Choosing operators to bound an ionization energy: 8 electrons in 6 orbitals of carbodiimide with its C–N3 bond stretched to 2.00 Å

Carbodiimide (CH₂N₂, SMILES N=C=N, with its heavy atoms numbered from the left), with its C–N3 bond stretched from 1.20 to 2.00 Å. Bond lengths in Å: N1–C 1.20. We keep 8 electrons in 6 atom-centred combinations of RHF/cc-pVDZ orbitals, and freeze the other 14. They are 1 = sp(C→N3), 2 = p(N3→C), 3 = sp(N3), 4 = sp(N1), 5 = p(C), 6 = p(N3).

Let a_p and b_p remove an up and a down electron from orbital p, and E_pq = a_p†a_q + b_p†b_q. Then H = Σ h_pq E_pq + ½ Σ (pq|rs) (E_pq E_rs − δ_qr E_ps) is defined by these rounded integrals, with h_pq = h_qp and (pq|rs) = (qp|rs) = (rs|pq). Any others are set to zero. That can drop small repulsion integrals, apart from their mean field, which we add to h. With that and the rounding, this H is only a model of the active space. Energies are in millihartree.
h11 = −3081, h22 = −3344, h33 = −3632, h44 = −2377, h55 = −2627, h66 = −3160, h12 = −80, h13 = −96, h14 = 46, h15 = 27, h23 = −207, h24 = 10, h25 = 27, h26 = −3, h34 = 1, h35 = 20, h36 = 3, h45 = 129, h46 = −2, h56 = −13
(11|11) = 695, (11|22) = 335, (11|33) = 319, (11|44) = 295, (11|55) = 569, (11|66) = 298, (22|22) = 756, (22|33) = 669, (22|44) = 166, (22|55) = 261, (22|66) = 631, (33|33) = 761, (33|44) = 167, (33|55) = 257, (33|66) = 627, (44|44) = 746, (44|55) = 368, (44|66) = 159, (55|55) = 622, (55|66) = 243, (66|66) = 658
(12|12) = 6, (13|13) = 3, (14|14) = 3, (15|15) = 87, (23|23) = 108, (26|26) = 37, (36|36) = 103, (45|45) = 8, (56|56) = 2
(11|12) = 2, (11|13) = −8, (11|14) = −7, (11|15) = −16, (11|16) = 2, (11|23) = 54, (11|24) = −2, (11|25) = −2, (11|35) = 4, (11|45) = 15, (11|46) = 2, (11|56) = −4, (22|12) = −23, (22|13) = 6, (22|14) = −3, (22|15) = −15, (22|16) = 2, (22|23) = 35, (22|34) = 2, (22|35) = −3, (22|45) = 7, (22|46) = −3, (22|56) = −4, (33|12) = −20, (33|13) = 7, (33|14) = −3, (33|15) = −13, (33|16) = 2, (33|23) = 3, (33|34) = 2, (33|35) = −4, (33|36) = −2, (33|45) = 6, (33|46) = −3, (33|56) = −4, (44|13) = −7, (44|14) = 6, (44|16) = −2, (44|23) = 15, (44|25) = 2, (44|35) = 3, (44|36) = −2, (44|45) = 12, (44|46) = −5, (44|56) = −8, (55|12) = −2, (55|13) = −11, (55|14) = −3, (55|15) = 19, (55|16) = −2, (55|23) = 35, (55|24) = −4, (55|25) = 2, (55|35) = 5, (55|45) = 2, (55|56) = −12, (66|12) = −19, (66|13) = 4, (66|14) = −3, (66|15) = −12, (66|16) = 2, (66|23) = 15, (66|35) = −3, (66|45) = 6, (66|46) = −4, (66|56) = −5
(12|23) = 7, (12|56) = 2, (13|23) = −4, (14|15) = 10, (14|36) = 2, (15|16) = 3, (15|23) = −4, (15|25) = 2, (15|26) = 6, (15|35) = −3, (15|36) = 10, (15|45) = −9, (15|56) = −4, (23|25) = −2, (23|45) = 2, (23|56) = 2, (25|36) = 3, (26|36) = 11, (36|56) = −2

Let E₁ be the lowest energy of this finite-basis H for 8 electrons with total spin 0 (sector 1), and E₂ that for 7 electrons with total spin 1/2 (sector 2), in the same orbitals. To bound E₂ − E₁ we need both energies from both sides. ⟨H⟩ is linear in the moments γ_pq = ⟨E_pq⟩ and Γ(pq|rs) = ⟨E_pq E_rs⟩ − δ_qr γ_ps, the spin-free one- and two-electron reduced density matrices (RDMs). As H is real, we can take the state to be real, with γ_pq = γ_qp and Γ(pq|rs) = Γ(rs|pq) = Γ(qp|sr). Minimizing ⟨H⟩ over all values of the moments that meet a chosen set of necessary conditions is a semidefinite program, and gives a lower bound (the variational 2-RDM method, or bootstrap).

Our operators are the excitations E_pq, the triplet excitations M_pq = √6 b_p†a_q, the singlet pairs S_pq = b_q a_p + b_p a_q, the triplet pairs T_pq = √6 a_q a_p, the hole pairs S† and T†, and c_p = √2 a_p and c†. The square roots only clear fractions. Averaging a state over all directions of its spin leaves γ and Γ unchanged, so we always do so, for trial states too. Then γ and Γ determine the averages of our operators' products. Normal ordering gives
⟨S_pq†S_rs⟩ = Γ(pr|qs) + Γ(ps|qr)
For holes, add 2δ_pq w_rs + 2δ_rs w_pq − δ_ps w_rq − δ_rq w_ps to each Γ(pq|rs), where w = δ − γ.

The N-representability conditions that we impose are:
- Sum rules, two for the number of electrons and one for the total spin: in sector 1, Σ γ_pp = 8, Σ_r Γ(pq|rr) = 7γ_pq and Σ_r Γ(pr|rq) = −2γ_pq, and in sector 2, Σ γ_pp = 7, Σ_r Γ(pq|rr) = 6γ_pq and Σ Γ(pq|qp) = −12.
- Box bounds: 0 ≤ γ_pp ≤ 2, 0 ≤ Γ(pp|qq) ≤ 4, and any other γ is within ±1 and Γ within ±2.
- ⟨A†A⟩ ≥ 0 for each single operator A above.
- The square O†O has ⟨O†O⟩ ≥ 0 for every real combination O of the operators in a chosen basis, so that their moment matrix ⟨A†B⟩ is positive semidefinite. It has a block for each type of operator, and the constant 1 counts as type E. Complete blocks give the P (S, T), Q (S†, T†) and G (E, M) conditions.

This H is small enough to diagonalize, so we do that first. To make a trial state for each sector, we take the main kets of its exact lowest state, and optimize and round their amplitudes. Each trial state, which we don't normalize, gives an upper bound. In its kets, pq creates the singlet pair a_p†b_q† + a_q†b_p†, pp creates a_p†b_p†, and a lone p creates a_p†.
ψ₁ = 100|11 33 44 66⟩ − 56|11 33 45 66⟩ + 39|12 33 44 66⟩ − 26|12 33 45 66⟩ + 19|12 33 44 56⟩ + 17|11 33 44 56⟩ + 16|11 33 55 66⟩ − 12|11 22 33 44⟩ − 11|11 22 44 66⟩ + 10|12 33 46 55⟩ − 10|33 44 55 66⟩ + 9|22 33 44 66⟩ + 8|11 33 46 55⟩ + 8|12 33 55 66⟩ + 7|22 33 44 56⟩ + 6|11 22 33 45⟩ + 6|11 22 45 66⟩ + 6|11 24 33 66⟩ − 6|22 33 45 66⟩ − 4|11 35 44 66⟩ + 4|22 33 46 55⟩ + 3|11 24 33 56⟩ + 3|12 33 44 55⟩ + 3|15 26 33 44⟩ + 3|22 33 44 55⟩ − 2|11 22 44 56⟩ − 2|11 22 55 66⟩ − 2|11 23 44 56⟩ + 2|11 23 45 66⟩ − 2|11 34 55 66⟩ − 2|12 35 44 66⟩ − 2|13 22 44 66⟩ − 2|15 24 33 66⟩ + 2|22 33 55 66⟩ − |11 23 46 55⟩ − |11 25 33 66⟩ − |12 34 55 66⟩ − |13 44 55 66⟩ − |14 22 33 66⟩ + |15 22 33 46⟩
Its energy is U₁ ≈ −14764.755, and its correlation energy, counted from the determinant of its most occupied natural orbitals, is 44. The orbitals hold 1.68, 0.35, 1.98, 1.59, 0.52 and 1.88 electrons.

ψ₂ = 50|11 33 44 6⟩ + 46|12 33 44 6⟩ − 41|12 33 45 6⟩ − 36|11 33 45 6⟩ + 13|11 24 33 6⟩ + 13|12 33 55 6⟩ + 13|22 33 44 6⟩ − 13|22 33 45 6⟩ + 12|11 33 55 6⟩ − 7|11 22 44 6⟩ + 6|26 33 44 1⟩ + 5|12 33 44 5⟩ − 5|15 24 33 6⟩ + 5|22 33 55 6⟩ + 4|11 22 45 6⟩ − 4|11 23 44 6⟩ + 4|11 23 45 6⟩ − 4|11 25 33 6⟩ − 4|14 22 33 6⟩ − 4|24 33 55 6⟩ − 4|26 33 45 1⟩ − 4|33 44 55 6⟩ + 3|11 33 44 5⟩ + 3|12 33 55 4⟩ − 3|14 33 55 6⟩ − 3|15 33 44 6⟩ + 3|22 33 44 5⟩ − 3|25 33 44 6⟩ + 2|11 33 66 4⟩ − 2|13 22 44 6⟩ − |11 33 45 2⟩ − |12 35 44 6⟩
Its energy is U₂ ≈ −14453.722, and its correlation energy, counted from the determinant of its most occupied natural orbitals, is 69. The orbitals hold 1.32, 0.71, 1.98, 1.38, 0.61 and 0.99 electrons, each rounded separately. We also solve each sector with complete blocks beforehand, and use those bounds and the exact energies to decide when to stop.

Each sector's gap is its U minus its lower bound, a gain is a rise of that bound, and the window on E₂ − E₁ is the sum of the two gaps. We use one basis for both sectors. We start with these operators in the basis:
Complete blocks: E, M, T†
The bounds are then −14802.6 and −14516.5.

At each step we look for single operators or groups of up to three that would rule out either sector's minimizer, and shortlist them by cheap estimates that use the trial states. We try each candidate by solving both sectors again, and keep the one that narrows the window most per operator. Those that we show or work through are picked afterwards: the winner, the best for each sector alone, and a sample that favours the better ones. We give each with the lowest eigenvalue that its block would have at each sector's minimizer. It can gain only where that is negative. Choices are made before rounding, and ties or very near ties are broken arbitrarily. Gains, losses and computed bounds follow from the rounded gaps, so a very small gain or loss shows as zero. Moments, matrix entries, weights and other diagnostics are each rounded from unrounded values, so they can disagree in the last digits, or show as zero when small. Numbers are computed in floating point unless they are called proved. Proved bounds are rounded outwards, and their differences come from the printed numbers. By the minimizer we mean the optimal moments, taken near their analytic centre if they aren't unique.

The dual solution is a certificate: it writes ⟨H⟩ as the bound plus nonnegative terms, such as weighted squares. A term's slack is its value in ψ, so the slacks add up to the gap and show where the bound, or ψ, falls short. In a tight certificate, an operator's square can therefore have a large weight only if the operator nearly annihilates ψ. A certificate's split into squares isn't unique, so squares that we quote in different places can come from different splits.

Step 1. The gaps are 37.8 and 62.8. We try 14 candidates, and show 5.
Sector 2. The off-diagonal moments that lower the minimizer's energy most, relative to ψ₂, are Γ(36|36) = −0.24 (0.00 in ψ₂; coefficient 103 in ⟨H⟩, counting every term with this moment), Γ(23|23) = −0.25 (−0.08 in ψ₂; coefficient 108 in ⟨H⟩) and Γ(15|15) = −0.23 (−0.04 in ψ₂; coefficient 87 in ⟨H⟩).
The minimizer in sector 2 has Γ(36|36) = −0.24 (0.00 in ψ₂; coefficient 103 in ⟨H⟩) and Γ(26|26) = −0.26 (0.00 in ψ₂; coefficient 37 in ⟨H⟩). For A = S33†, B = S66† and C = S22†,
⟨A†A⟩ = 4 − 4γ33 + 2Γ(33|33) = 0
⟨A†B⟩ = 2Γ(36|36) = −0.48, ⟨B†B⟩ = 4 − 4γ66 + 2Γ(66|66) = 0.11
⟨A†C⟩ = 2Γ(23|23) = −0.49, ⟨B†C⟩ = 2Γ(26|26) = −0.52, ⟨C†C⟩ = 4 − 4γ22 + 2Γ(22|22) = 1.01
So O = A + 0.9B + 0.6C has ⟨O†O⟩ = −1.6, against 0.32 in ψ₂.
add | eigenvalue in sector 1 | in sector 2 | gain in sector 1 | in sector 2
S22, S55, S66 | 0.0025 | −0.60 | 0.0 | 2.6
S11†, S33†, S66† | −0.25 | −0.69 | 7.5 | 16.4
S22†, S33†, S66† | −0.34 | −0.73 | 13.5 | 24.7
S22†, S66† | −0.16 | −0.13 | 3.6 | 0.3
S44†, S45† | −0.058 | −0.061 | 7.7 | 3.0
We keep S22†, S33† and S66†. To see why S33† and S22† go together, note that S33†|11 22 44 6⟩ = S22†|11 33 44 6⟩. These kets have amplitudes −7 and 50 in ψ₂, so they cancel in S33† + 0.14 S22†. Its square averages to 0.0016 in ψ₂, against 0.020 for S33† alone. The new certificate in sector 2 has S22† in the square of S33† + 0.21 S66† + 0.21 S22†, with weight 115, and its cross terms with S22† supply 96 of the coefficient 108 of Γ(23|23) in ⟨H⟩.

Step 2. The gaps are 24.33 and 38.1. We try 23 candidates, and show 6.
Sector 1. Terms with most slack, taking at most one from each block: the square of E44 + 0.84 E55 + 0.64 E11 − 3.05 + … with weight 367 has 5; the square of S44† with weight 37 has 2.3; the square of M12 + 0.46 M22 − 0.39 M21 − 0.34 M11 + … with weight 17 has 1.8.
Sector 1. Off the diagonal, the energy is lowered most by Γ(15|15) = −0.19 (−0.08 in ψ₁; coefficient 87 in ⟨H⟩), Γ(23|32) = −0.42 (−0.33 in ψ₁; coefficient 108 in ⟨H⟩) and Γ(26|62) = −0.38 (−0.30 in ψ₁; coefficient 37 in ⟨H⟩).
The minimizer in sector 2 has Γ(14|14) = −0.13 (0.00 in ψ₂; coefficient 3 in ⟨H⟩). For A = S44†, B = S11† and C = S45†,
⟨A†A⟩ = 4 − 4γ44 + 2Γ(44|44) = 0.05
⟨A†B⟩ = 2Γ(14|14) = −0.26, ⟨B†B⟩ = 4 − 4γ11 + 2Γ(11|11) = 0.03
⟨A†C⟩ = −2γ45 + 2Γ(44|45) = 0.36, ⟨B†C⟩ = 2Γ(14|15) = −0.15, ⟨C†C⟩ = 2 − γ44 − γ55 + Γ(44|55) + Γ(45|54) = 1.07
So O = A + 0.9B − 0.2C has ⟨O†O⟩ = −0.44, against 0.15 in ψ₂.
add | eigenvalue 1 | eigenvalue 2 | gain 1 | gain 2
S11†, S12†, S44† | −0.23 | −0.36 | 5.20 | 3.9
S11†, S44†, S45† | −0.21 | −0.36 | 8.53 | 5.3
S11†, S55† | −0.13 | −0.15 | 2.28 | 2.8
S12† | −0.028 | −0.039 | 0.58 | 0.6
S26† | −0.0061 | −0.0011 | 0.03 | 0.0
S36† | −0.0046 | −0.0064 | 0.02 | 0.1
We keep S11†, S44† and S45†. Note that S44†|11 33 55 66⟩ = −S45†|11 33 45 66⟩. These kets have amplitudes 16 and −56 in ψ₁, so they cancel in S44† − 0.29 S45†. Its square averages to 0.00087 in ψ₁, against 0.062 for S44† alone. The new certificate in sector 1 has S45† in the square of S44† − 0.31 S45† − 0.18 S11† + …, with weight 128, and its cross terms with S45† supply 158 of the coefficient 258 of γ45 in ⟨H⟩.

Step 3. The gaps are 15.80 and 32.8. We try 19 candidates, and show 5.
Sector 2. Terms with most slack: the square of E55 + 0.8 E11 + 0.8 E44 − 2.89 + … with weight 392 has 9; the square of S33† + 0.82 S11† + 0.54 S44† + 0.22 S66† + … with weight 33 has 2.5; the square of M15 + 0.77 M44 + 0.66 M55 + 0.64 M45 + … with weight 4.3 has 2.2.
Sector 2. Off the diagonal, the energy is lowered most by Γ(15|15) = −0.16 (−0.04 in ψ₂; coefficient 87 in ⟨H⟩), γ23 = −0.027 (−0.043 in ψ₂; coefficient −414 in ⟨H⟩), Γ(26|62) = −0.57 (−0.45 in ψ₂; coefficient 37 in ⟨H⟩) and Γ(23|23) = −0.111 (−0.079 in ψ₂; coefficient 108 in ⟨H⟩).
The minimizer in sector 1 has Γ(66|66) = 1.66 (1.78 in ψ₁) and γ22 = 0.43 (0.35 in ψ₁). For A = S66†, B = S12† and C = S22†,
⟨A†A⟩ = 4 − 4γ66 + 2Γ(66|66) = 0.040
⟨A†B⟩ = 2Γ(16|26) = 0.107, ⟨B†B⟩ = 2 − γ11 − γ22 + Γ(11|22) + Γ(12|21) = 0.71
⟨A†C⟩ = 2Γ(26|26) = −0.309, ⟨B†C⟩ = −2γ12 + 2Γ(12|22) = −1.25, ⟨C†C⟩ = 4 − 4γ22 + 2Γ(22|22) = 2.40
So O = A + 0.6B + 0.4C has ⟨O†O⟩ = −0.039, against 0.012 in ψ₁.
add | eigenvalue 1 | eigenvalue 2 | gain 1 | gain 2
S11, S45, S55 | 0.062 | −0.037 | 0.00 | 0.4
S12† | −0.066 | −0.088 | 2.24 | 2.2
S14† | −0.0094 | −0.015 | 0.22 | 0.6
S36† | −0.010 | −0.014 | 0.04 | 0.1
S46† | −0.024 | −0.0049 | 0.46 | 0.1
We keep S12†, which puts a singlet pair into sp(C→N3) and p(N3→C). The operator S12† + 0.4 S22† puts an electron into the bonding combination of sp(C→N3) and p(N3→C), φ1 + 0.4φ2 (where φ_p is orbital p), which already holds 1.96 electrons. So its square averages to only 0.065 in ψ₁, against 0.58 for S12† alone. The new certificate in sector 1 has S12† in the square of S11† + 0.51 S12† + 0.43 S33† + 0.26 S22† + …, with weight 45, and its cross terms with S12† supply −115 of the coefficient −160 of γ12 in ⟨H⟩.

Step 4. The gaps are 13.56 and 30.6. We try 22 candidates, and show 8.
Sector 1. Slack in each block or other part of the certificate, leaving out any that rounds to zero: E 7.9, M 2.5, S† 1.3, T† 1.9.
Sector 1. Terms with most slack: the square of E55 + 0.84 E11 + 0.77 E44 − 3.12 + … with weight 332 has 4.1; the square of S11† + 0.51 S12† + 0.43 S33† + 0.43 S44† + … with weight 44 has 1.0; the square of T12† + 0.53 T13† + 0.51 T25† − 0.48 T23† + … with weight 20 has 1.0.
Sector 2. Slack by part: single operators 0.3, E 19.8, M 6.9, S† 3.2, T† 0.4.
The minimizer in sector 2 has Γ(15|15) = −0.14 (−0.04 in ψ₂; coefficient 87 in ⟨H⟩) and γ11 = 1.335 (1.323 in ψ₂). For A = S11†, B = S12† and C = S55†,
⟨A†A⟩ = 4 − 4γ11 + 2Γ(11|11) = 0.103
⟨A†B⟩ = −2γ12 + 2Γ(11|12) = −0.292, ⟨B†B⟩ = 2 − γ11 − γ22 + Γ(11|22) + Γ(12|21) = 1.17
⟨A†C⟩ = 2Γ(15|15) = −0.29, ⟨B†C⟩ = 2Γ(15|25) = −0.14, ⟨C†C⟩ = 4 − 4γ55 + 2Γ(55|55) = 1.64
So O = A + 0.3B + 0.2C has ⟨O†O⟩ = −0.034, against 0.051 in ψ₂.
add | eigenvalue 1 | eigenvalue 2 | gain 1 | gain 2
S13† | −0.012 | −0.017 | 0.11 | 0.1
S15†, S16†, S46† | −0.033 | −0.016 | 0.64 | 0.6
S16† | −0.015 | −0.0054 | 0.33 | 0.1
S23† | −0.013 | −0.014 | 0.14 | 0.3
S24† | −0.0069 | −0.011 | 0.22 | 0.4
S46† | −0.021 | −0.0067 | 0.35 | 0.0
S55† | −0.015 | −0.066 | 0.17 | 0.9
S56† | −0.0084 | −0.022 | 0.09 | 0.1
We keep S55†, which puts a singlet pair into p(C). The operator S55† − 1.6 S45† puts an electron into the bonding combination of p(C) and sp(N1), φ5 − 1.6φ4, which already holds 1.92 electrons. So its square averages to only 0.27 in ψ₂, against 1.7 for S55† alone. The new certificate in sector 2 has S55† in the square of S11† + 0.5 S44† + 0.39 S12† + 0.2 S55† − 0.19 S45† + …, with weight 37, and its cross terms with S55† supply 29 of the coefficient 87 of Γ(15|15) in ⟨H⟩.

Step 5. The gaps are 13.39 and 29.68. We try 17 candidates, and show 6.
The minimizer in sector 1 has Γ(11|11) = 1.27 (1.39 in ψ₁) and γ46 = 0.196 (0.177 in ψ₁; coefficient −4 in ⟨H⟩). For A = S44†, B = S46† and C = S11†,
⟨A†A⟩ = 4 − 4γ44 + 2Γ(44|44) = 0.051
⟨A†B⟩ = −2γ46 + 2Γ(44|46) = −0.072, ⟨B†B⟩ = 2 − γ44 − γ66 + Γ(44|66) + Γ(46|64) = 0.100
⟨A†C⟩ = 2Γ(14|14) = −0.037, ⟨B†C⟩ = 2Γ(14|16) = −0.007, ⟨C†C⟩ = 4 − 4γ11 + 2Γ(11|11) = 0.06
So O = A + 0.7B + 0.6C has ⟨O†O⟩ = −0.029, against 0.017 in ψ₁.
add | eigenvalue 1 | eigenvalue 2 | gain 1 | gain 2
S22, S55, S66 | 0.10 | −0.079 | 0.00 | 0.16
S13† | −0.010 | −0.026 | 0.09 | 0.12
S16† | −0.011 | −0.0036 | 0.23 | 0.04
S24† | −0.0062 | −0.0083 | 0.12 | 0.20
S25† | −0.0080 | −0.0083 | 0.19 | 0.16
S46† | −0.027 | −0.036 | 0.52 | 0.25
We keep S46†, which puts a singlet pair into sp(N1) and p(N3).

Step 6. The gaps are 12.87 and 29.43. We try 20 candidates, and show 6.
Sector 1. Off the diagonal, the energy is lowered most by Γ(23|32) = −0.40 (−0.33 in ψ₁; coefficient 108 in ⟨H⟩), Γ(15|15) = −0.12 (−0.08 in ψ₁; coefficient 87 in ⟨H⟩) and Γ(15|51) = −0.457 (−0.426 in ψ₁; coefficient 87 in ⟨H⟩).
The minimizer in sector 1 has γ55 = 0.56 (0.52 in ψ₁) and Γ(15|51) = −0.457 (−0.426 in ψ₁; coefficient 87 in ⟨H⟩). For A = S15†, B = S25† and C = S44†,
⟨A†A⟩ = 2 − γ11 − γ55 + Γ(11|55) + Γ(15|51) = 0.176
⟨A†B⟩ = −γ12 + Γ(12|55) + Γ(15|52) = −0.478, ⟨B†B⟩ = 2 − γ22 − γ55 + Γ(22|55) + Γ(25|52) = 1.24
⟨A†C⟩ = 2Γ(14|54) = −0.004, ⟨B†C⟩ = 2Γ(24|54) = −0.044, ⟨C†C⟩ = 4 − 4γ44 + 2Γ(44|44) = 0.05
So O = A + 0.4B + 0.3C has ⟨O†O⟩ = −0.016, against 0.015 in ψ₁.
add | eigenvalue 1 | eigenvalue 2 | gain 1 | gain 2
S45, S55, S66 | 0.10 | −0.067 | 0.00 | 0.04
S13† | −0.0076 | −0.044 | 0.07 | 0.22
S14†, S15† | −0.018 | −0.019 | 0.41 | 0.29
S15†, S25† | −0.019 | −0.018 | 0.34 | 0.38
S15†, S25†, S26† | −0.025 | −0.023 | 0.57 | 0.45
S24† | −0.0029 | −0.0066 | 0.04 | 0.17
We keep S15† and S25†. The operator S25† + 1.4 S15† puts an electron into the bonding combination of p(N3→C) and sp(C→N3), φ2 + 1.4φ1, which already holds 1.89 electrons. So its square averages to only 0.22 in ψ₂, against 1.0 for S25† alone. The new certificate in sector 2 has S25† in the square of S11† − 0.82 S44† + 0.4 S12† − 0.17 S15† − 0.11 S25† + …, with weight 36, and its cross terms with S25† supply 1.3 of the coefficient 4 of Γ(15|52) in ⟨H⟩.

Step 7. The gaps are 12.53 and 29.05. We try 14 candidates, and show 8.
The minimizer in sector 2 has γ22 = 0.735 (0.712 in ψ₂) and Γ(23|32) = −0.704 (−0.689 in ψ₂; coefficient 108 in ⟨H⟩). For A = S23† and B = S12†,
⟨A†A⟩ = 2 − γ22 − γ33 + Γ(22|33) + Γ(23|32) = 0.0056
⟨A†B⟩ = −γ13 + Γ(12|23) + Γ(13|22) = −0.116, ⟨B†B⟩ = 2 − γ11 − γ22 + Γ(11|22) + Γ(12|21) = 1.17
So O = A + 0.1B has ⟨O†O⟩ = −0.0059, against 0.00072 in ψ₂.
add | eigenvalue 1 | eigenvalue 2 | gain 1 | gain 2
S12, S22, S66 | 0.066 | −0.12 | 0.00 | 0.35
S22, S55, S66 | 0.10 | −0.062 | 0.00 | 0.11
S13† | −0.0071 | −0.037 | 0.07 | 0.23
S14† | −0.010 | −0.0051 | 0.26 | 0.07
S23† | −0.0092 | −0.011 | 0.20 | 0.29
S24† | −0.0018 | −0.0088 | 0.03 | 0.08
S26† | −0.020 | −0.016 | 0.23 | 0.07
S34† | −0.0059 | −0.0060 | 0.03 | 0.01
We keep S23†, which puts a singlet pair into p(N3→C) and sp(N3). Note that S23†|11 23 45 6⟩ = S12†|12 33 45 6⟩. These kets have amplitudes 4 and −41 in ψ₂, so they cancel in S23† + 0.098 S12†. Its square averages to 0.00071 in ψ₂, against 0.012 for S23† alone. The new certificate in sector 2 has S23† in the square of S23† + 0.19 S12† + 0.11 S22† − 0.05 S25† + …, with weight 72, and its cross terms with S23† supply 32 of the coefficient 70 of Γ(22|23) in ⟨H⟩.

Step 8. The gaps are 12.33 and 28.76. We try 13 candidates, and show 7.
The minimizer in sector 2 has Γ(44|44) = 0.792 (0.824 in ψ₂). For A = S44†, B = S45† and C = S24†,
⟨A†A⟩ = 4 − 4γ44 + 2Γ(44|44) = 0.1180
⟨A†B⟩ = −2γ45 + 2Γ(44|45) = 0.3556, ⟨B†B⟩ = 2 − γ44 − γ55 + Γ(44|55) + Γ(45|54) = 1.086
⟨A†C⟩ = −2γ24 + 2Γ(24|44) = −0.0430, ⟨B†C⟩ = −γ25 + Γ(24|45) + Γ(25|44) = −0.037, ⟨C†C⟩ = 2 − γ22 − γ44 + Γ(22|44) + Γ(24|42) = 0.36
So O = A − 0.32B + 0.1C has ⟨O†O⟩ = −0.0010, against 0.0063 in ψ₂.
add | eigenvalue 1 | eigenvalue 2 | gain 1 | gain 2
S22, S66 | 0.10 | −0.043 | 0.00 | 0.08
S13† | −0.0079 | −0.030 | 0.13 | 0.27
S14† | −0.011 | −0.0074 | 0.25 | 0.08
S24† | −0.0014 | −0.0076 | 0.02 | 0.08
S26† | −0.021 | −0.015 | 0.27 | 0.06
S35† | −0.0022 | −0.010 | 0.04 | 0.04
S56† | −0.012 | −0.018 | 0.08 | 0.16
We keep S13†, which puts a singlet pair into sp(C→N3) and sp(N3). Since S13† puts an electron into the nearly full sp(N3), it nearly annihilates ψ₂, and its square averages to only 0.0011 there. The new certificate in sector 2 has S13† in the square of S23† − 0.55 S11† − 0.5 S13† − 0.31 S33† + …, with weight 29, and its cross terms with S13† supply −29 of the coefficient −40 of Γ(12|33) in ⟨H⟩.

Step 9. The gaps are 12.20 and 28.49. We try 12 candidates, and show 8.
The minimizer in sector 1 has γ22 = 0.42 (0.35 in ψ₁) and Γ(26|62) = −0.36 (−0.30 in ψ₁; coefficient 37 in ⟨H⟩). For A = S26†, B = S15† and C = S25†,
⟨A†A⟩ = 2 − γ22 − γ66 + Γ(22|66) + Γ(26|62) = 0.042
⟨A†B⟩ = Γ(12|56) + Γ(16|52) = 0.079, ⟨B†B⟩ = 2 − γ11 − γ55 + Γ(11|55) + Γ(15|51) = 0.187
⟨A†C⟩ = −γ56 + Γ(22|56) + Γ(25|62) = −0.240, ⟨B†C⟩ = −γ12 + Γ(12|55) + Γ(15|52) = −0.480, ⟨C†C⟩ = 2 − γ22 − γ55 + Γ(22|55) + Γ(25|52) = 1.24
So O = A + 0.7B + 0.5C has ⟨O†O⟩ = −0.022, against 0.0053 in ψ₁.
add | eigenvalue 1 | eigenvalue 2 | gain 1 | gain 2
S22, S55, S66 | 0.10 | −0.066 | 0.00 | 0.11
S14† | −0.010 | −0.013 | 0.24 | 0.09
S14†, S56† | −0.017 | −0.040 | 0.35 | 0.23
S24† | −0.0013 | −0.0082 | 0.03 | 0.08
S26† | −0.022 | −0.011 | 0.31 | 0.06
S35† | −0.0013 | −0.020 | 0.02 | 0.10
S36† | −0.0064 | −0.020 | 0.08 | 0.21
S56† | −0.015 | −0.020 | 0.12 | 0.13
We keep S26†, which puts a singlet pair into p(N3→C) and p(N3).

Step 10. The gaps are 11.89 and 28.43. We try 11 candidates, and show 8.
The minimizer in sector 2 has Γ(33|66) = 1.90 (1.97 in ψ₂) and Γ(44|44) = 0.792 (0.824 in ψ₂). For A = S36†, B = S44† and C = S45†,
⟨A†A⟩ = 2 − γ33 − γ66 + Γ(33|66) + Γ(36|63) = 0
⟨A†B⟩ = 2Γ(34|64) = 0.009, ⟨B†B⟩ = 4 − 4γ44 + 2Γ(44|44) = 0.118
⟨A†C⟩ = Γ(34|65) + Γ(35|64) = −0.004, ⟨B†C⟩ = −2γ45 + 2Γ(44|45) = 0.356, ⟨C†C⟩ = 2 − γ44 − γ55 + Γ(44|55) + Γ(45|54) = 1.09
So O = A − 0.9B + 0.3C has ⟨O†O⟩ = −0.017, against 0.012 in ψ₂.
add | eigenvalue 1 | eigenvalue 2 | gain 1 | gain 2
S12, S22, S66 | 0.056 | −0.12 | 0.00 | 0.33
S22, S55, S66 | 0.091 | −0.063 | 0.00 | 0.10
S14† | −0.016 | −0.017 | 0.22 | 0.09
S14†, S56† | −0.019 | −0.039 | 0.33 | 0.20
S16† | −0.010 | −0.0056 | 0.15 | 0.03
S34† | −0.0087 | −0.024 | 0.07 | 0.06
S35† | −0.0014 | −0.020 | 0.01 | 0.10
S36† | −0.011 | −0.018 | 0.14 | 0.22
We keep S36†, which puts a singlet pair into sp(N3) and p(N3). Since S36† puts an electron into the nearly full sp(N3), it nearly annihilates ψ₂, and its square averages to only 0.0084 there. The new certificate in sector 2 has S36† in the square of S36† + 0.11 S23† + 0.11 S33† + 0.06 S66† + …, with weight 59.

Step 11. The gaps are 11.75 and 28.21. We try 11 candidates, and show 6.
The minimizer in sector 2 has Γ(36|46) = −0.029 (0.000 in ψ₂; coefficient 0 in ⟨H⟩) and Γ(33|44) = 2.69 (2.73 in ψ₂). For A = S34†, B = S66† and C = S46†,
⟨A†A⟩ = 2 − γ33 − γ44 + Γ(33|44) + Γ(34|43) = 0.008
⟨A†B⟩ = 2Γ(36|46) = −0.059, ⟨B†B⟩ = 4 − 4γ66 + 2Γ(66|66) = 0.12
⟨A†C⟩ = −γ36 + Γ(34|46) + Γ(36|44) = −0.01, ⟨B†C⟩ = −2γ46 + 2Γ(46|66) = −0.12, ⟨C†C⟩ = 2 − γ44 − γ66 + Γ(44|66) + Γ(46|64) = 0.33
So O = A + 0.6B + 0.2C has ⟨O†O⟩ = −0.039, against 0.0066 in ψ₂.
add | eigenvalue 1 | eigenvalue 2 | gain 1 | gain 2
S22, S55, S66 | 0.093 | −0.065 | 0.00 | 0.11
S14†, S34†, S56† | −0.023 | −0.053 | 0.40 | 0.37
S16† | −0.014 | −0.0079 | 0.29 | 0.22
S24† | −0.0026 | −0.0048 | 0.02 | 0.06
S34† | −0.011 | −0.038 | 0.08 | 0.09
S56† | −0.013 | −0.015 | 0.11 | 0.12
We keep S16†, which puts a singlet pair into sp(C→N3) and p(N3). The new certificate in sector 1 has S16† in the square of S36† + 0.72 S26† + 0.68 S15† + 0.42 S16† + …, with weight 24, and its cross terms with S16† supply −14 of the coefficient −26 of γ56 in ⟨H⟩.

Step 12. The gaps are 11.46 and 27.99. We try 9 candidates, and show 5.
The minimizer in sector 1 has Γ(66|66) = 1.69 (1.78 in ψ₁). For A = S66†, B = S56† and C = S22†,
⟨A†A⟩ = 4 − 4γ66 + 2Γ(66|66) = 0.0445
⟨A†B⟩ = −2γ56 + 2Γ(56|66) = −0.0310, ⟨B†B⟩ = 2 − γ55 − γ66 + Γ(55|66) + Γ(56|65) = 0.221
⟨A†C⟩ = 2Γ(26|26) = −0.3180, ⟨B†C⟩ = 2Γ(25|26) = −0.012, ⟨C†C⟩ = 4 − 4γ22 + 2Γ(22|22) = 2.46
So O = A + 0.15B + 0.13C has ⟨O†O⟩ = −0.0014, against 0.0033 in ψ₁.
add | eigenvalue 1 | eigenvalue 2 | gain 1 | gain 2
S12, S22, S66 | 0.050 | −0.14 | 0.00 | 0.46
S22, S55, S66 | 0.082 | −0.077 | 0.00 | 0.17
S14† | −0.014 | −0.017 | 0.21 | 0.14
S35† | −0.0028 | −0.025 | 0.03 | 0.13
S56† | −0.011 | −0.013 | 0.11 | 0.13
We keep S14†, which puts a singlet pair into sp(C→N3) and sp(N1). The operator S14† − 0.5 S15† puts an electron into the bonding combination of sp(N1) and p(C), φ4 − 0.5φ5, which already holds 1.98 electrons. So its square averages to only 0.0080 in ψ₁, against 0.079 for S14† alone. The new certificate in sector 1 has S14† in the square of S14† − S15† + 0.82 S45† − 0.5 S44† + …, with weight 13.

Step 13. The gaps are 11.25 and 27.85. We try 8 candidates, and show 6.
The minimizer in sector 2 has Γ(36|46) = −0.024 (0.000 in ψ₂; coefficient 0 in ⟨H⟩) and Γ(33|44) = 2.69 (2.73 in ψ₂). For A = S34†, B = S66† and C = S46†,
⟨A†A⟩ = 2 − γ33 − γ44 + Γ(33|44) + Γ(34|43) = 0.008
⟨A†B⟩ = 2Γ(36|46) = −0.048, ⟨B†B⟩ = 4 − 4γ66 + 2Γ(66|66) = 0.12
⟨A†C⟩ = −γ36 + Γ(34|46) + Γ(36|44) = −0.007, ⟨B†C⟩ = −2γ46 + 2Γ(46|66) = −0.12, ⟨C†C⟩ = 2 − γ44 − γ66 + Γ(44|66) + Γ(46|64) = 0.32
So O = A + 0.5B + 0.2C has ⟨O†O⟩ = −0.024, against 0.0071 in ψ₂.
add | eigenvalue 1 | eigenvalue 2 | gain 1 | gain 2
S11, S22, S66 | 0.071 | −0.081 | 0.00 | 0.25
S12, S22, S66 | 0.050 | −0.14 | 0.00 | 0.46
S24† | −0.0050 | −0.0067 | 0.10 | 0.05
S34† | −0.0090 | −0.034 | 0.05 | 0.12
S35† | −0.0015 | −0.023 | 0.03 | 0.11
S56† | −0.011 | −0.015 | 0.10 | 0.11
We keep S56†, which puts a singlet pair into p(C) and p(N3).

Step 14. The gaps are 11.15 and 27.74. We try 7 candidates, and show 5.
The minimizer in sector 2 has Γ(26|26) = −0.061 (0.00 in ψ₂; coefficient 37 in ⟨H⟩), Γ(22|22) = 0.06 and Γ(66|66) = 0.005. For O = S66 + 0.7 S22,
⟨O†O⟩ = 2Γ(66|66) + 0.98Γ(22|22) + 2.8Γ(26|26) = 0.010 + 0.059 − 0.171 = −0.102, against 0.082 in ψ₂.
add | eigenvalue 1 | eigenvalue 2 | gain 1 | gain 2
S11, S22, S66 | 0.072 | −0.085 | 0.00 | 0.29
S12, S22, S66 | 0.052 | −0.15 | 0.00 | 0.55
S22, S66 | 0.086 | −0.069 | 0.00 | 0.17
S24† | −0.0049 | −0.0050 | 0.09 | 0.04
S35† | −0.0031 | −0.023 | 0.05 | 0.13
We keep S12, S22 and S66. Note that S22|22 33 45 6⟩ = S12|12 33 45 6⟩. These kets have amplitudes −13 and −41 in ψ₂, so they cancel in S22 − 0.32 S12. Its square averages to 0.029 in ψ₂, against 0.16 for S22 alone. The new certificate in sector 2 has S12 in the square of S22 + 0.81 S66 − 0.3 S12, with weight 4.6.

Step 15. The gaps are 11.15 and 27.19. We try 18 candidates, and show 9.
The minimizer in sector 2 has Γ(22|22) = 0.061 (0.082 in ψ₂) and Γ(26|26) = −0.010 (0.000 in ψ₂; coefficient 37 in ⟨H⟩). For A = S22, B = S66, C = S12 and D = S46,
⟨A†A⟩ = 2Γ(22|22) = 0.1220
⟨A†B⟩ = 2Γ(26|26) = −0.0192, ⟨B†B⟩ = 2Γ(66|66) = 0.0375
⟨A†C⟩ = 2Γ(12|22) = 0.350, ⟨B†C⟩ = 2Γ(16|26) = 0.037, ⟨C†C⟩ = Γ(11|22) + Γ(12|21) = 1.250
⟨A†D⟩ = 2Γ(24|26) = 0.008, ⟨B†D⟩ = 2Γ(46|66) = −0.089, ⟨C†D⟩ = Γ(14|26) + Γ(16|24) = 0.01, ⟨D†D⟩ = Γ(44|66) + Γ(46|64) = 0.66
So O = A + B − 0.3C + 0.1D has ⟨O†O⟩ = −0.0088, against 0.036 in ψ₂.
add | eigenvalue 1 | eigenvalue 2 | gain 1 | gain 2
S15 | 0.051 | −0.0017 | 0.00 | 0.01
S26 | 0.050 | −0.0024 | 0.00 | 0.01
S33 | 0.028 | −0.012 | 0.00 | 0.11
S44, S45 | 0.048 | −0.038 | 0.00 | 0.07
S44, S45, S55 | −0.0051 | −0.054 | 0.01 | 0.09
S46 | 0.051 | −0.0045 | 0.00 | 0.02
S56 | 0.045 | −0.0088 | 0.00 | 0.05
S24† | −0.0049 | −0.0047 | 0.09 | 0.03
S34† | −0.012 | −0.041 | 0.05 | 0.11
We keep S34†, which puts a singlet pair into sp(N3) and sp(N1).

With 22 operators added, the gaps are 11.10 and 27.08. We stop here, because our limited search finds no candidate that gains much per operator, though a wider one might. Complete blocks would leave 9.75 and 23.05. This is what each of the earlier choices is now worth:
operators | loss in sector 1 if removed | in sector 2
S22†, S33†, S66† | 11.34 | 22.7
S11†, S44†, S45† | 10.93 | 7.6
S12† | 2.29 | 1.52
S55† | 0.48 | 0.82
S46† | 0.25 | 0.09
S15†, S25† | 0.88 | 0.33
S23† | 0.49 | 0.51
S13† | 0.07 | 0.20
S26† | 0.45 | 0.44
S36† | 0.24 | 0.66
S16† | 0.25 | 0.41
S14† | 0.20 | 0.11
S56† | 0.10 | 0.20
S12, S22, S66 | 0.00 | 0.53

The sum-of-squares certificate for the conditions that we chose, rounded to rational numbers and verified in exact arithmetic, proves E₁ ≥ −14775.86. These are some of its main squares:
weight | operator | slack
325 | E55 + 0.76 E11 + 0.63 E44 − 2.81 + … | 3.6
104 | E44 + 0.93 E45 − 0.26 E46 − 1.49 + … | 0.8
52 | M44 + 0.72 M66 − 0.71 M32 + 0.71 M55 + … | 0.3
21 | M11 + 0.9 M22 − 0.66 M32 + 0.53 M66 + … | 0.3

The sum-of-squares certificate for the conditions that we chose, rounded to rational numbers and verified in exact arithmetic, proves E₂ ≥ −14480.80. These are some of its main squares:
weight | operator | slack
449 | E55 + 0.72 E11 + 0.7 E44 − 2.83 + … | 6.8
169 | E44 + 0.59 E45 − 0.17 E54 − 1.13 + … | 1.4
70 | E15 − 0.43 E11 + 0.39 E51 + 0.95 + … | 3.3
26 | M55 + 0.41 M54 + 0.4 M44 − 0.39 M45 + … | 0.8

With the trial states, we have proved −14775.86 ≤ E₁ ≤ −14764.75 and −14480.80 ≤ E₂ ≤ −14453.72, and so 283.95 ≤ E₂ − E₁ ≤ 322.14. In particular, sector 1 is the lower. This holds for this rounded H, and is not a bound for the real molecule. Our earlier diagonalization gave E₂ − E₁ ≈ 307.72.